Density-matrix bounds for HSiO⁺ as the Si–O bond stretches, (6e, 6o)

The model geometry is linear, with these bond lengths in Å: Si–O 1.50; Si–H 1.49. From there Si–O is set to r = 1.3, 1.5, 1.8, 2.2, 2.6 and 3 Å, the pieces moving rigidly. At each point H is the Coulomb Hamiltonian of 6 electrons in the 6 natural orbitals of a ¹A₁ CASSCF/def2-SVP solution, with 8 inner orbitals (6 a₁, 1 b₁, 1 b₂) kept full. This finite model is defined by its integrals in double precision, and its lower bounds say nothing about the continuum.

Orbitals at 1.5 Å (C2v labels; main atomic weights):
1 (a₁): σ(Si–O); O 2p 74%, Si 3p 11%
2 (b₁), 3 (b₂): π(Si–O); O 2p 78%, Si 3p 20%
4 (b₁), 5 (b₂): π*(Si–O); Si 3p 61%, O 2p 18%, non-valence 21%
6 (a₁): σ*(Si–O); Si 3s 36%, O 2p 18%, Si 3p 15%, non-valence 19%

E(r) is H's lowest singlet eigenvalue, in millihartree (mEh) from −363.837 hartree. The correlation energy will mean its depth below the restricted Hartree–Fock solution of H that is reached from Φ, the closed-shell determinant of these orbitals with most weight in that state. How do the lower bounds hold up along this path, and do MP2 or coupled cluster fall below them?

Energy bounds are rounded outwards (lower ones down, upper ones up), and MP2, CCSD and CCSD(T) energies towards E. The bounds' gaps, and the percentages that follow, come from the printed numbers.

⟨H⟩ is linear in the one- and two-electron density matrices (the moments), so its minimum under conditions that every state obeys is a lower bound, here certified in interval arithmetic. The minimizing moments are called the optimum. With annihilators a, occupations n = a†a and their total N, ⟨B†B⟩ ≥ 0 for any linear combination B of monomials aa (D), a†a† (Q) or a†a (G). For aaa (T1) or a†aa (T2), the three-electron terms cancel in ⟨B†B + BB†⟩ ≥ 0. The moments are spin-invariant, and obey the sum rules ⟨X(N − 6)⟩ = ⟨XS_z⟩ = 0 for X = 1 or a†a.

Full CI gives the trial state Ψ (¹A₁), which is numerically exact, so the gaps below are the lower bounds' own slack.
r | natural occupations | weight of Φ | correlation energy | E ≤
1.3 Å | 1.98 1.96 1.96 0.04 0.04 0.02 | 0.95 | 111 | −59.754
1.5 Å | 1.96 1.95 1.95 0.05 0.05 0.04 | 0.93 | 136 | −135.736
1.8 Å | 1.92 1.92 1.92 0.08 0.08 0.08 | 0.89 | 170 | −77.05
2.2 Å | 1.85 1.85 1.81 0.20 0.15 0.15 | 0.78 | 151 | 37.33
2.6 Å | 1.67 1.67 1.55 0.49 0.31 0.31 | 0.48 | 90.2 | 99.78
3 Å | 1.94 1.27 1.17 0.82 0.74 0.05 | 0.29 | 76.1 | 118.27

Lower bounds, with each gap as a share of the correlation energy:
r | DQ | DQG | DQG+T1 | DQG+T1+T2
1.3 Å | −620 (505%) | −62.75 (2.7%) | −61.98 (2.0%) | −60.206 (0.41%)
1.5 Å | −853 (527%) | −140.39 (3.4%) | −139.36 (2.7%) | −136.585 (0.62%)
1.8 Å | −1050 (572%) | −86.33 (5.5%) | −84.34 (4.3%) | −79.13 (1.2%)
2.2 Å | −1267 (864%) | 18.94 (12%) | 23.02 (9.5%) | 31.68 (3.7%)
2.6 Å | −1449 (1717%) | 81.92 (20%) | 86.75 (14%) | 94.02 (6.4%)
3 Å | −1598 (2255%) | 107.69 (14%) | 110.19 (11%) | 113.80 (5.9%)
mean seconds | 0.05 | 0.1 | 0.2 | 0.5

Next is the DQG optimum, uncertified. An eigenvalue is the least value of a condition's mean square over B with coefficients of norm 1 (– if above −10⁻⁵). At 2.6 Å and 3 Å another singlet is so close that the optimum may resemble a mixture of states.
r | DQG gap | largest difference from Ψ's occupations | T1 eigenvalue | T2 eigenvalue | gap closed by T1
1.3 Å | 2.996 | 0.0023 | −0.0014 | −0.0022 | 26%
1.5 Å | 4.654 | 0.0044 | −0.0029 | −0.0045 | 22%
1.8 Å | 9.28 | 0.012 | −0.0087 | −0.013 | 21%
2.2 Å | 18.39 | 0.033 | −0.024 | −0.031 | 22%
2.6 Å | 17.86 | 0.063 | −0.061 | −0.078 | 27%
3 Å | 10.58 | 0.31 | −0.062 | −0.11 | 24%

At 1.5 Å, Ψ has the leading weights |222000⟩ 0.933, |211110⟩ 0.014, |112101⟩ 0.011 (digits are occupations of that point's natural orbitals, in order). The DQG optimum violates T1, for example on orbitals 1 [σ(Si–O)], 2 [π(Si–O)] and 6 [σ*(Si–O)]. Take B₁ = a₆↑a₂↓a₂↑ and B₂ = a₆↑a₁↓a₁↑ (braces are anticommutators).
rounded mean of | Ψ | DQG
{B₁†, B₁} = n₂↑n₂↓n₆↑ + (1−n₂↑)(1−n₂↓)(1−n₆↑) = 1 − n₂↑ − n₂↓ − n₆↑ + n₂↑n₂↓ + n₂↑n₆↑ + n₂↓n₆↑ | 0.0231 | 0.0231
{B₂†, B₂} = n₁↑n₁↓n₆↑ + (1−n₁↑)(1−n₁↓)(1−n₆↑) | 0.0013 | −0.0003
{B₁†, B₂} = [n₆↑ + (1−n₆↑)]a†₂↑a†₂↓a₁↓a₁↑ = a†₂↑a†₂↓a₁↓a₁↑ | 0.0034 | 0.0054
The last column's −0.0003 for B₂ is already impossible, and the cross term makes it worse. For B = B₁ − 3B₂, ⟨B†B + BB†⟩ = 0.0231 − 9×0.0003 − 6×0.0054 = −0.0120, against 0.0144 in Ψ. Alone, this 2×2 block gives E ≥ −140.28, closing 2.4% of the gap.

That optimum also violates T2, for example on orbitals 1 [σ(Si–O)], 3 [π(Si–O)] and 5 [π*(Si–O)]. Take B₁ = a†₃↓a₅↑a₁↑ and B₂ = a†₁↓a₅↑a₃↑.
rounded mean of | Ψ | DQG
{B₁†, B₁} = n₁↑(1−n₃↓)n₅↑ + (1−n₁↑)n₃↓(1−n₅↑) = n₃↓ − n₁↑n₃↓ + n₁↑n₅↑ − n₃↓n₅↑ | 0.0233 | 0.0242
{B₂†, B₂} = (1−n₁↓)n₃↑n₅↑ + n₁↓(1−n₃↑)(1−n₅↑) | 0.0013 | 0.0006
{B₁†, B₂} = −[n₅↑ + (1−n₅↑)]a†₁↑a†₁↓a₃↓a₃↑ = −a†₁↑a†₁↓a₃↓a₃↑ | −0.0034 | −0.0054
In the last column the cross term's size exceeds the Cauchy–Schwarz limit √(0.0242×0.0006) = 0.0038. For B = B₁ + 4B₂, ⟨B†B + BB†⟩ = 0.0242 + 16×0.0006 − 8×0.0054 = −0.0094, against 0.0169 in Ψ. Alone, this 2×2 block gains next to nothing.

At 2.2 Å, where the DQG gap is largest in mEh, Ψ has the leading weights |222000⟩ 0.778, |121110⟩ 0.038, |211101⟩ 0.038. The DQG optimum violates T1, for example on orbitals 1 [π(Si–O)], 3 [σ(Si–O)] and 5 [π*(Si–O)]. Take B₁ = a₅↑a₃↓a₃↑ and B₂ = a₅↑a₁↓a₁↑.
rounded mean of | Ψ | DQG
{B₁†, B₁} = n₃↑n₃↓n₅↑ + (1−n₃↑)(1−n₃↓)(1−n₅↑) = 1 − n₃↑ − n₃↓ − n₅↑ + n₃↑n₃↓ + n₃↑n₅↑ + n₃↓n₅↑ | 0.079 | 0.090
{B₂†, B₂} = n₁↑n₁↓n₅↑ + (1−n₁↑)(1−n₁↓)(1−n₅↑) | 0.006 | −0.001
{B₁†, B₂} = [n₅↑ + (1−n₅↑)]a†₃↑a†₃↓a₁↓a₁↑ = a†₃↑a†₃↓a₁↓a₁↑ | 0.017 | 0.025
The last column's −0.001 for B₂ is already impossible, and the cross term makes it worse. For B = B₁ − 3B₂, ⟨B†B + BB†⟩ = 0.090 − 9×0.001 − 6×0.025 = −0.069, against 0.031 in Ψ. Alone, this 2×2 block gives E ≥ 18.99, closing 0.3% of the gap.

That optimum also violates T2, for example on orbitals 1 [π(Si–O)], 3 [σ(Si–O)] and 4 [σ*(Si–O)]. Take B₁ = a†₃↓a₄↑a₁↑ and B₂ = a†₁↓a₄↑a₃↑.
rounded mean of | Ψ | DQG
{B₁†, B₁} = n₁↑(1−n₃↓)n₄↑ + (1−n₁↑)n₃↓(1−n₄↑) = n₃↓ − n₁↑n₃↓ + n₁↑n₄↑ − n₃↓n₄↑ | 0.0825 | 0.0987
{B₂†, B₂} = (1−n₁↓)n₃↑n₄↑ + n₁↓(1−n₃↑)(1−n₄↑) | 0.0133 | 0.0023
{B₁†, B₂} = −[n₄↑ + (1−n₄↑)]a†₁↑a†₁↓a₃↓a₃↑ = −a†₁↑a†₁↓a₃↓a₃↑ | −0.0171 | −0.0247
In the last column the cross term's size exceeds the Cauchy–Schwarz limit √(0.0987×0.0023) = 0.0151. For B = B₁ + 3B₂, ⟨B†B + BB†⟩ = 0.0987 + 9×0.0023 − 6×0.0247 = −0.0288, against 0.0996 in Ψ. Alone, this 2×2 block gives E ≥ 18.98, closing 0.2% of the gap.

At 3 Å, Ψ has the leading weights |222000⟩ 0.294, |211110⟩ 0.209, |220200⟩ 0.139. The DQG optimum violates T1, for example on orbitals 1 [O 2pπ], 2 [σ(Si–O)] and 5 [σ*(Si–O)]. Take B₁ = a₂↑a₁↓a₁↑ and B₂ = a₅↓a₅↑a₂↑.
rounded mean of | Ψ | DQG
{B₁†, B₁} = n₁↑n₁↓n₂↑ + (1−n₁↑)(1−n₁↓)(1−n₂↑) = 1 − n₁↑ − n₁↓ − n₂↑ + n₁↑n₁↓ + n₁↑n₂↑ + n₁↓n₂↑ | 0.603 | 0.473
{B₂†, B₂} = n₂↑n₅↑n₅↓ + (1−n₂↑)(1−n₅↑)(1−n₅↓) | 0.009 | −0.006
{B₁†, B₂} = [n₂↑ + (1−n₂↑)]a†₁↑a†₁↓a₅↓a₅↑ = a†₁↑a†₁↓a₅↓a₅↑ | −0.018 | −0.101
The last column's −0.006 for B₂ is already impossible, and the cross term makes it worse. For B = B₁ + 3B₂, ⟨B†B + BB†⟩ = 0.473 − 9×0.006 − 6×0.101 = −0.187, against 0.576 in Ψ. Alone, this 2×2 block, the better of two tried, gives E ≥ 107.75, closing 0.6% of the gap.

MP2, CCSD (iterated from the CISD amplitudes) and CCSD(T) are floating-point values for the same H, on the restricted Hartree–Fock solution that Φ relaxes to. A value below a lower bound is marked with the first rung that shows it. A – means that the method was not run, the reference being too poor, or did not converge. A ? means that the printed bounds do not decide. Unmarked values lie above E.
r | HOMO–LUMO gap (hartree) | MP2 | CCSD | CCSD(T)
1.3 Å | 1.10 | −58.96 | −58.61 | −58.95
1.5 Å | 0.90 | −142.2 < DQG | −133.2 | −134.21
1.8 Å | 0.68 | −88.5 < DQG | −69.7 | −74.8
2.2 Å | 0.51 | 130.9 | 46.8 | 31.9 ?
2.6 Å | 0.44 | 178.6 | 95.8 ? | 93.0 < DQG+T1+T2
3 Å | 0.43 | 185.1 | – | –
MP2 is below this H's exact energy at 1.5 Å and 1.8 Å, at 1.8 Å by at least −79.13 − (−88.5) = 9.37 mEh (5.5% of the correlation energy). CCSD(T) is below this H's exact energy at 2.6 Å, by at least 94.02 − 93.0 = 1.02 mEh (1.1% of the correlation energy).

One point's lower bound and another's upper bound enclose E(3 Å) − E(1.5 Å), which the trial energies put at 254.006.
conditions | at least | at most | width over that
DQG | 107.69 − (−135.736) = 243.426 | 118.27 − (−140.39) = 258.66 | 6.0%
DQG+T1 | 110.19 − (−135.736) = 245.926 | 118.27 − (−139.36) = 257.63 | 4.6%
DQG+T1+T2 | 113.80 − (−135.736) = 249.536 | 118.27 − (−136.585) = 254.855 | 2.1%
DQG proves that 1.5 Å is the lowest of these points in this orbital space, whereas DQ cannot rule out 1.3 Å, 1.8 Å, 2.2 Å, 2.6 Å or 3 Å.